A trapped particle with a non-parabolic dispersion

(a) A particle on the line has the energy K + x², with ħ = 1 and K = 9p⁶ − 2p, where p is its momentum. Enclose its lowest level, written E₀.
(b) As in (a), with K = 9p⁶ − 4p.
(c) As in (a), with K = 9p⁶ − 9p.

Bounds are rounded outwards (lower ones down, upper ones up). Gaps and percentages come from the rounded numbers as printed.

(a) In momentum space the trap acts as the kinetic energy and K as the potential. Renaming p as x gives H = −d²/dx² + V. Here V = 9x⁶ − 2x.

For real W(x), integrating ‖ψ′ + Wψ‖² by parts gives H = A†A + U, with A = d/dx + W and U = V + W′ − W². As A†A ≥ 0, E₀ ≥ inf U, and a number lies under U if the difference can be written with no negative term.

With W = ax², U = 9x⁶ − a²x⁴ + (2a − 2)x, and inf U is largest near a = 1.00. For W = x²,
  W′ = 2x and W² = x⁴
  U = 9x⁶ − x⁴
  U + 1/6 = 9x⁶ − x⁴ + 1/6 = (x² − 1/3)²(9x² + 3/2) + 7x⁴/2 ≥ 0
so E₀ ≥ −1/6 > −0.17.

With W = bx³ + ax, U = (9 − b²)x⁶ − 2abx⁴ + (3b − a²)x² − 2x + a, and inf U is largest near a = 1.44 and b = 2.27. For W = 7x³/3 + 4x/3,
  W′ = 7x² + 4/3 and W² = 49x⁶/9 + 56x⁴/9 + 16x²/9
  U = 32x⁶/9 − 56x⁴/9 + 47x²/9 − 2x + 4/3
  U − 13/12 = 32x⁶/9 − 56x⁴/9 + 47x²/9 − 2x + 1/4 = (x − 1/4)²[(32/9)(x² + x/4 − 7/8)² + (4/9)(x − 3/2)² + 68/549] + (1225/4392)(x + 13/70)² ≥ 0
so E₀ ≥ 13/12 > 1.08.

Upper bound. The mean energy of any trial state is at least E₀. Take ψ = φ = e^(−5(x − 1/6)²/3), so that ψ′/φ = 5/9 − 10x/3. Averaging over the normalized φ², x is Gaussian with mean 1/6 and variance 3/20, so ⟨x⟩ = 1/6, ⟨x²⟩ = 8/45 and ⟨x⁶⟩ = 5869/72900. Then
  kinetic = ⟨100x²/9 − 100x/27 + 25/81⟩ = 160/81 − 50/81 + 25/81 = 5/3
  potential = ⟨9x⁶ − 2x⟩ = 5869/8100 − 1/3 = 3169/8100
and E₀ ≤ 5/3 + 3169/8100 = 16669/8100 < 2.06.

So 1.08 ≤ E₀ ≤ 2.06, a gap of 36% of the zero-point energy (2.72). Numerically (uncertified) E₀ ≈ 1.856. On the same scale the lower bounds −0.17 and 1.08 miss it by 74% and 29%, and the upper by 7.5%.

(b) Here V = 9x⁶ − 4x.

With W = ax², U = 9x⁶ − a²x⁴ + (2a − 4)x, and inf U is largest near a = 2.00. For W = 2x²,
  W′ = 4x and W² = 4x⁴
  U = 9x⁶ − 4x⁴
  U + 1/8 = 9x⁶ − 4x⁴ + 1/8 = 9x²(x² − 1/3)² + 2(x² − 1/4)² ≥ 0
so E₀ ≥ −1/8 > −0.13.

With W = kx³ + bx + a, U = (9 − k²)x⁶ − 2bkx⁴ − 2akx³ + (3k − b²)x² − (2ab + 4)x + b − a², and inf U is largest near a = −0.593, b = 1.81 and k = 2.04. For W = 2x³ + 9x/5 − 3/5,
  W′ = 6x² + 9/5 and W² = 4x⁶ + 36x⁴/5 − 12x³/5 + 81x²/25 − 54x/25 + 9/25
  U = 5x⁶ − 36x⁴/5 + 12x³/5 + 69x²/25 − 46x/25 + 36/25
  U − 28/25 = (x − 2/5)²[5(x² + 2x/5 − 7/12)² + (7/30)(x + 19/35)² + 113/1260] + (1/240)(x − 58/25)² ≥ 0
so E₀ ≥ 28/25 = 1.12.

Upper bound. Take ψ = φ = e^(−2(x − 1/4)²), so that ψ′/φ = 1 − 4x. Averaging over the normalized φ², x is Gaussian with mean 1/4 and variance 1/8, so ⟨x⟩ = 1/4, ⟨x²⟩ = 3/16 and ⟨x⁶⟩ = 331/4096. Then
  kinetic = ⟨16x² − 8x + 1⟩ = 3 − 2 + 1 = 2
  potential = ⟨9x⁶ − 4x⟩ = 2979/4096 − 1 = −1117/4096
and E₀ ≤ 2 − 1117/4096 = 7075/4096 < 1.73.

So 1.12 ≤ E₀ ≤ 1.73, a gap of 18% of the zero-point energy (3.47). Numerically (uncertified) E₀ ≈ 1.490. On the same scale the lower bounds −0.13 and 1.12 miss it by 47% and 11%, and the upper by 6.9%.

(c) Here V = 9x⁶ − 9x.

With W = ax³, U = (9 − a²)x⁶ + 3ax² − 9x, and inf U is largest near a = 3.00. For W = 3x³,
  W′ = 9x² and W² = 9x⁶
  U = 9x² − 9x
  U + 9/4 = 9x² − 9x + 9/4 = 9(x − 1/2)² ≥ 0
so E₀ ≥ −9/4 = −2.25.

With W = bx² + a, U = 9x⁶ − b²x⁴ − 2abx² + (2b − 9)x − a², and inf U is largest near a = −0.936 and b = 3.68. For W = 11x²/3 − 11/12,
  W′ = 22x/3 and W² = 121x⁴/9 − 121x²/18 + 121/144
  U = 9x⁶ − 121x⁴/9 + 121x²/18 − 5x/3 − 121/144
  U + 9/8 = 9x⁶ − 121x⁴/9 + 121x²/18 − 5x/3 + 41/144 = (x − 5/6)²[9(x² + 5x/6 − 1/12)² + (5/9)(x − 7/24)² + 1255/5184] + (1/16)(x + 25/243)² + 18763/472392 ≥ 0
so E₀ ≥ −9/8 > −1.13.

Upper bound. Take ψ = φ = e^(−5(x − 1/2)²/2), so that ψ′/φ = 5/2 − 5x. Averaging over the normalized φ², x is Gaussian with mean 1/2 and variance 1/10, so ⟨x⟩ = 1/2, ⟨x²⟩ = 7/20 and ⟨x⁶⟩ = 379/1600. Then
  kinetic = ⟨25x² − 25x + 25/4⟩ = 35/4 − 25/2 + 25/4 = 5/2
  potential = ⟨9x⁶ − 9x⟩ = 3411/1600 − 9/2 = −3789/1600
and E₀ ≤ 5/2 − 3789/1600 = 211/1600 < 0.14.

So −1.13 ≤ E₀ ≤ 0.14, a gap of 25% of the zero-point energy (4.99). Numerically (uncertified) E₀ ≈ −0.248. On the same scale the lower bounds −2.25 and −1.13 miss it by 40% and 18%, and the upper by 7.8%.